The lowest level of charges 8 and 1 in a plane at R = 0.13, by local energies

In atomic units and in the 2D continuum, one electron has h = −∇²/2 − 8/r₁ − 1/r₂, with the two centres fixed 0.13 apart. Bound its lowest energy E.

Final and intermediate bounds are rounded outwards (lower ones down, upper ones up), with their coefficients and those of P rounded in the safe direction. Gaps come from the printed bounds.

1. The united atom. Giving the centres 8/9 and 1/9 of the kinetic energy makes h an average of two atoms of charge 9, whose lowest level here has n = 1/2: E ≥ −9²/(1/2) = −162.

2. Separation. Put ξ = (r₁ + r₂)/0.13, η = (r₂ − r₁)/0.13, x = (1 − η)/2 and ψ = (ξ + c)^σ·e^(βη − pξ)P(x), with σ = 1.17/(2p) − 1/2. Then hψ/ψ + 2p²/0.13² = (GP/P − f)/(2r₁r₂), where y = 1/(ξ + c),
f = σ[2pc + σ − 2(p(c² − 1) + c(σ − 1/2))y + (σ − 1)(c² − 1)y²] and GP = x(1 − x)(4(p² − β²)P + 4βP′ − P″) + (1 − 2x)((β − 0.91)P − (1/2)P′).
By Barta's inequality, P > 0 and GP ≥ P·max f prove that h is at least −2p²/R², with R the distance between the centres. P comes from the power series, and a polynomial is nonnegative on [0, 1] if its coefficients' running sums are.
At p = 1.084, σ = 1.17/2.168 − 1/2 ≈ 0.039668, and c = 1.2 gives f ≤ 0.1048 + 0.0060y − 0.0167y² ≤ 0.1054 for 0 < y ≤ 1/2.2.
With β = 0.8, P = 1 − 0.431x + 0.214x² has GP − 0.1054P = 0.0001 + 0.0008614x + 0.401223856x² + 0.05792448x³ − 0.458007936x⁴, with running sums 0.0001, 0.0009614, 0.402185256, 0.460109736, 0.0021018.
So E ≥ −2·1.084²/0.13² ≥ −139.060.
At p = 1.075, σ = 1.17/2.15 − 1/2 ≈ 0.044186, and c = 1.17 gives f ≤ 0.11311 + 0.01209y − 0.01557y² ≤ 0.11546 for 0 < y ≤ 1/2.17.
With β = 0.6, P = 1 − 0.851x + 0.4237x² − 0.1104x³ + 0.0388x⁴ has GP − 0.11546P = 0.00004 + 0.00006646x + 0.000265098x² + 0.000957534x³ + 0.003430902x⁴ + 0.126405x⁵ − 0.123481x⁶, with running sums 0.00004, 0.00010646, 0.000371558, 0.001329092, 0.004759994, 0.131164994, 0.007683994.
So E ≥ −2·1.075²/0.13² = −46225/338 ≥ −136.761.

3. The reverse inequality. If GP ≤ fP everywhere, ψ is a trial state with energy at most −2p²/0.13². With c = 1.17, p = 1.0723 gives f ≥ 0.116384 + 0.012402y − 0.016041y² ≥ 0.11638.
With β = 0.7, P = 1 − 0.65276x + 0.26396x² − 0.04809x³ + 0.01651x⁴ + 0.00017x⁵ has GP − 0.11638P = −0.0000110312x − 0.0000360720816x² − 0.0000156926448x³ + 0.000020242822x⁴ − 0.000903912864x⁵ − 0.0454349116744x⁶ − 0.0004486825572x⁷, with running sums 0, −0.0000110312, −0.0000471032816, −0.0000627959264, −0.0000425531044, −0.0009464659684, −0.0463813776428, −0.0468300602.
So E ≤ −2·1.0723²/0.13² ≤ −136.074.

Result: −136.761 ≤ E ≤ −136.074. Relative to the trial state's total binding, 136.074, the gaps are 19.1% (united atom), 2.2% (P of degree 2) and 0.50% (P of degree 4). Numerical separation gives −136.589 (uncertified), 0.172 above the lower bound and 0.515 below the upper. At p = 1.075, the best functions of ξ and η would have max f ≈ 0.115396 and min GP/P ≈ 0.116732 (uncertified), where the proof has 0.11546 for both.
With the centres' own energy 8/0.13, the total lies between −75.223 and −74.535, at least 52.777 above the separated limit −128.

Second case. One electron has h = −∇²/2 − 8/r₁ − 1/r₂, with the two centres fixed 0.19 apart.

1. The united atom. As in the last case.

2. Separation. Put ξ = (r₁ + r₂)/0.19, η = (r₂ − r₁)/0.19, x = (1 − η)/2 and ψ = (ξ + c)^σ·e^(βη − pξ)P(x), with σ = 1.71/(2p) − 1/2. Then hψ/ψ + 2p²/0.19² = (GP/P − f)/(2r₁r₂), where y = 1/(ξ + c),
f = σ[2pc + σ − 2(p(c² − 1) + c(σ − 1/2))y + (σ − 1)(c² − 1)y²] and GP = x(1 − x)(4(p² − β²)P + 4βP′ − P″) + (1 − 2x)((β − 1.33)P − (1/2)P′).
At p = 1.566, σ = 1.71/3.132 − 1/2 ≈ 0.045977, and c = 1.1 gives f ≤ 0.1606 + 0.0157y − 0.0092y² ≤ 0.1660 for 0 < y ≤ 1/2.1.
With β = 1.2, P = 1 − 0.6x + 0.33x² has GP − 0.1660P = 0.004 + 0.017024x + 0.6352416x² + 0.68376432x³ − 1.33630992x⁴, with running sums 0.004, 0.021024, 0.6562656, 1.34002992, 0.00372.
So E ≥ −2·1.566²/0.19² ≥ −135.865.
At p = 1.5543, σ = 1.71/3.1086 − 1/2 ≈ 0.050087, and c = 1.12 gives f ≤ 0.17690 + 0.01087y − 0.01210y² ≤ 0.17935 for 0 < y ≤ 1/2.12.
With β = 1.1, P = 1 − 0.819x + 0.398x² − 0.082x³ + 0.054x⁴ has GP − 0.17935P = 0.00015 + 0.00205161x − 0.00041491324x² + 0.00791714932x³ + 0.5217459992x⁴ − 0.26957842144x⁵ − 0.26046327384x⁶, with running sums 0.00015, 0.00220161, 0.00178669676, 0.00970384608, 0.53144984528, 0.26187142384, 0.00140815.
So E ≥ −2·1.5543²/0.19² ≥ −133.843.
At p = 1.5532, σ = 1.71/3.1064 − 1/2 ≈ 0.050476, and c = 1.12 gives f ≤ 0.17817 + 0.01094y − 0.01219y² ≤ 0.18063 for 0 < y ≤ 1/2.12.
With β = 1.2, P = 1 − 0.6213x + 0.2463x² − 0.0283x³ + 0.03x⁴ + 0.0168x⁵ + 0.0144x⁶ has GP − 0.18063P = 0.00002 + 0.000275379x − 0.000280761448x² + 0.000850733896x³ + 0.000725724384x⁴ + 0.001352147968x⁵ + 0.478470611328x⁶ − 0.420311330304x⁷ − 0.056011981824x⁸, with running sums 0.00002, 0.000295379, 0.000014617552, 0.000865351448, 0.001591075832, 0.0029432238, 0.481413835128, 0.061102504824, 0.005090523.
So E ≥ −2·1.5532²/0.19² ≥ −133.653.

3. The reverse inequality. If GP ≤ fP everywhere, ψ is a trial state with energy at most −2p²/0.19². With c = 1.12, p = 1.5514 gives f ≥ 0.180244 + 0.011048y − 0.012340y² ≥ 0.18024.
With β = 1.1, P = 1 − 0.82048x + 0.38446x² − 0.0959x³ + 0.03375x⁴ + 0.00188x⁵ + 0.00394x⁶ + 0.00112x⁷ has GP − 0.18024P = −0.0000104448x + 0.0000009242368x² − 0.0000433788704x³ − 0.0000396156224x⁴ − 0.000224010744x⁵ + 0.0002110413392x⁶ − 0.0034250910496x⁷ − 0.0474811773088x⁸ − 0.0053618519808x⁹, with running sums 0, −0.0000104448, −0.0000095205632, −0.0000528994336, −0.000092515056, −0.0003165258, −0.0001054844608, −0.0035305755104, −0.0510117528192, −0.0563736048.
So E ≤ −2·1.5514²/0.19² ≤ −133.343.

Result: −133.653 ≤ E ≤ −133.343. Relative to the trial state's total binding, 133.343, the gaps are 21.5% (united atom), 1.9% (P of degree 2), 0.37% (P of degree 4) and 0.23% (P of degree 6). Numerical separation gives −133.590 (uncertified). At p = 1.5532, the best functions of ξ and η would have max f ≈ 0.180601 and min GP/P ≈ 0.181335 (uncertified), where the proof has 0.18063 for both.
With the centres' own energy 8/0.19, the total lies between −91.548 and −91.237, at least 36.452 above the separated limit −128.